A two-dimensional electron and a repulsive charge in a magnetic field, with a flux line: moment bounds

In effective atomic units H = ½(p + A)² + 1/r in the continuum plane, with A_φ = 2r + 0.25/r and no spin. Enclose E, the lowest level that goes as e^(imφ) with m = 0 and vanishes at the origin.

Bounds are rounded outwards (lower ones down, upper ones up). Gaps and percentages come from the printed numbers.

The radial potential is 0.03125/r² + 1/r + 0.5 + 2r². Without the charge, the lowest radial function is g = r^(1/4) exp(−r²), at 3. Write E = 3 − b. Then b < 0, and g as a trial gives b ≥ −1.92 > −2.

The true radial function ψ is positive, so μⱼ = ∫rʲgψ dr are moments of a positive measure. Testing the equation against rʲg gives (b + 2j)μⱼ₊₁ = −μⱼ + ½j(j + 1/2)μⱼ₋₁. From μ₀ = 1,
  μ₁ = −1/b
  μ₂ = (−μ₁ + (3/4)μ₀)/(b + 2) = (4 + 3b)/[4b(2 + b)]
  μ₃ = (−μ₂ + (5/2)μ₁)/(b + 4) = (−24 − 13b)/[4b(2 + b)(4 + b)]
  μ₄ = (−μ₃ + (21/4)μ₂)/(b + 6) = (432 + 388b + 63b²)/[16b(2 + b)(4 + b)(6 + b)]
  μ₅ = (−μ₄ + 9μ₃)/(b + 8) = (−5616 − 4060b − 531b²)/[16b(2 + b)(4 + b)(6 + b)(8 + b)]
  μ₆ = (−μ₅ + (55/4)μ₄)/(b + 10) = (212544 + 210720b + 51184b² + 3465b³)/[64b(2 + b)(4 + b)(6 + b)(8 + b)(10 + b)]

So every Hankel determinant of the moments is positive. Each is cleared of positive factors here, and solved within the interval left so far.
  μ₀μ₂ − μ₁²: −8 + 3b² > 0, so b ≤ −1.6329.
  μ₁μ₃ − μ₂²: 128 + 88b − 8b² − 9b³ > 0, so b ≥ −1.6867.
  3×3, from μ₀ to μ₄: −1536 + 4864b + 8384b² + 2304b³ − 1368b⁴ − 724b⁵ − 81b⁶ > 0, so b ≤ −1.6730.
  3×3, from μ₁ to μ₅: 2654208 + 4968960b + 3073280b² + 291520b³ − 463872b⁴ − 207960b⁵ − 33740b⁶ − 1917b⁷ > 0, so b ≥ −1.6752.
  4×4, from μ₀ to μ₆: 16498556928 + 40846491648b + 31655067648b² − 2131197952b³ − 17081765888b⁴ − 9610420224b⁵ − 1119485952b⁶ + 1004624896b⁷ + 535466688b⁸ + 124193856b⁹ + 15693792b¹⁰ + 1047912b¹¹ + 28917b¹² > 0, so b ≤ −1.6745.

To illustrate, take b a little off the final result. At b = −1.69, μ₁ to μ₃ are 0.591716, 0.510594 and 0.419349, and the matrix from μ₁ has pivots 0.592 and −0.021. At b = −1.66, μ₁ to μ₄ are 0.602410, 0.434089, 0.458092 and 0.419557, and the matrix from μ₀ has pivots 1.00, 0.0712 and −0.31. So both are excluded.

Exact root isolation continues this, with abs(b) taken at the last upper bound:
last moment | degree in b | b ≥ | b ≤ | gap/abs(b) | seconds
μ₂ | 2 | −1.92 | −1.63 | 0.17 | <0.001
μ₃ | 3 | −1.687 | −1.632 | 0.033 | <0.001
μ₄ | 6 | −1.687 | −1.673 | 0.0084 | 0.003
μ₅ | 7 | −1.6752 | −1.6730 | 0.0013 | 0.002
μ₆ | 12 | −1.67519 | −1.67452 | 4.0e-4 | 0.006
μ₇ | 14 | −1.67465 | −1.67452 | 7.8e-5 | 0.009
μ₈ | 20 | −1.674650 | −1.674610 | 2.4e-5 | 0.01
μ₉ | 22 | −1.6746185 | −1.6746101 | 5.0e-6 | 0.02
μ₁₀ | 30 | −1.6746185 | −1.6746158 | 1.6e-6 | 0.03
μ₁₁ | 33 | −1.67461647 | −1.67461588 | 3.5e-7 | 0.04
So 4.67461588 ≤ E ≤ 4.67461647. First-order theory gives b ≈ −√2·Γ(3/4)/Γ(5/4) ≈ −1.912, which overstates the repulsion by 14%.